A particle in a convex hexagon

The vertices are A(0, 0), B(7, 0), C(8, 2), D(8, 4), E(6, 7) and F(2, 7). Bound the lowest eigenvalue λ of the continuum −∇² with hard walls.

Bounds are rounded outwards (lower ones down, upper ones up), and mean energies are rounded up. Gaps and errors come from the printed bounds.

Each side has a linear function d that vanishes on it, and a point's distance from it is d/|∇d|.

side | function | length | value at (5, 3) | length/distance
AB | d₁ = y | 7 | 3 | 7/3
BC | d₂ = y + 14 − 2x | √5 | 7 | 5/7
CD | d₃ = 8 − x | 2 | 3 | 2/3
DE | d₄ = 32 − 3x − 2y | √13 | 11 | 13/11
EF | d₅ = 7 − y | 4 | 4 | 1
FA | d₆ = 7x − 2y | √53 | 29 | 53/29

The area is S = 45, the perimeter P = 26.122, and the last column adds up to Q = 7.7237. As 20d₁ + 7d₄ + 3d₆ = 224, the inradius is R ≤ 224/(20 + 7√13 + 3√53) ≤ 3.340. With j = 2.4048255… the first zero of J₀, the classical inequalities for convex regions give:

name | inequality | bound
Hersch | λ ≥ (π/2R)² | 0.2211
Makai | λ ≥ (πP/4S)² | 0.2078
Faber–Krahn | λ ≥ πj²/S | 0.4037
Pólya–Szegő | λ ≤ j²Q/2S | 0.4964
Pólya | λ ≤ (πP/2S)² | 0.8315

Next, |∇ψ|² = (∂yψ)² + (∂xψ)². The longest chords in these directions are 7×(0, 1) (between F and (2, 0)) and (52/7)×(1, 0) (between C and (4/7, 2)). On a chord t×v, the squared derivative along v costs at least π²/t², so λ ≥ π²(1/49 + 49/2704) ≥ 0.3802.

Barta's bound is the infimum of −∇²φ/φ for a positive φ. With φ = d₁^0.9 d₂^0.2 d₃^0.5 d₄^0.5 d₅^0.7 d₆^0.8 that ratio is

0.09/d₁² + 0.8/d₂² + 0.25/d₃² + 3.25/d₄² + 0.21/d₅² + 8.48/d₆² − 0.36/(d₁d₂) + 1.8/(d₁d₄) + 1.26/(d₁d₅) + 2.88/(d₁d₆) − 0.4/(d₂d₃) − 0.8/(d₂d₄) + 0.28/(d₂d₅) + 5.12/(d₂d₆) − 1.5/(d₃d₄) + 5.6/(d₃d₆) − 1.4/(d₄d₅) + 13.6/(d₄d₆) − 2.24/(d₅d₆).

Exact Bernstein coefficients on 12 triangles show it to be at least 0.287. At (5, 3.7), where d = (3.7, 7.7, 3, 9.6, 3.3, 27.6), it is 0.2880. This bound is below Faber–Krahn's.

Crouzeix–Raviart elements prove λ₂ ≥ 1.04, so Temple's bound is mean − variance/(1.04 − mean). The trial states are d₁d₂d₃d₄d₅d₆ times a polynomial. The mean energy and variance below belong to the polynomial that is best for Temple, and Rayleigh's upper bound has its own.

degree | terms | mean | variance | Temple | Rayleigh | gap/Rayleigh | time
0 | 1 | 0.6626 | 0.339 | no bound | 0.6626 | – | 5 ms
1 | 3 | 0.50593 | 0.0552 | 0.4025 | 0.4896 | 18% | 5 ms
2 | 6 | 0.52194 | 0.0591 | 0.4078 | 0.4584 | 11% | 7 ms
4 | 15 | 0.5673 | 0.0693 | 0.4206 | 0.4405 | 4.5% | 10 ms
6 | 28 | 0.5551 | 0.06436 | 0.4223 | 0.4354 | 3.0% | 20 ms
8 | 45 | 0.5443 | 0.0598 | 0.4236 | 0.4338 | 2.4% | 30 ms

Lehmann–Goerisch with 776 quintic finite-element functions gives 0.4327314 ≤ λ ≤ 0.4327317. Measured from the latter, Temple's error at degree 8 is about 8.5 times Rayleigh's. At C, with 153.4°, ψ grows as r^1.17, but these polynomials as r².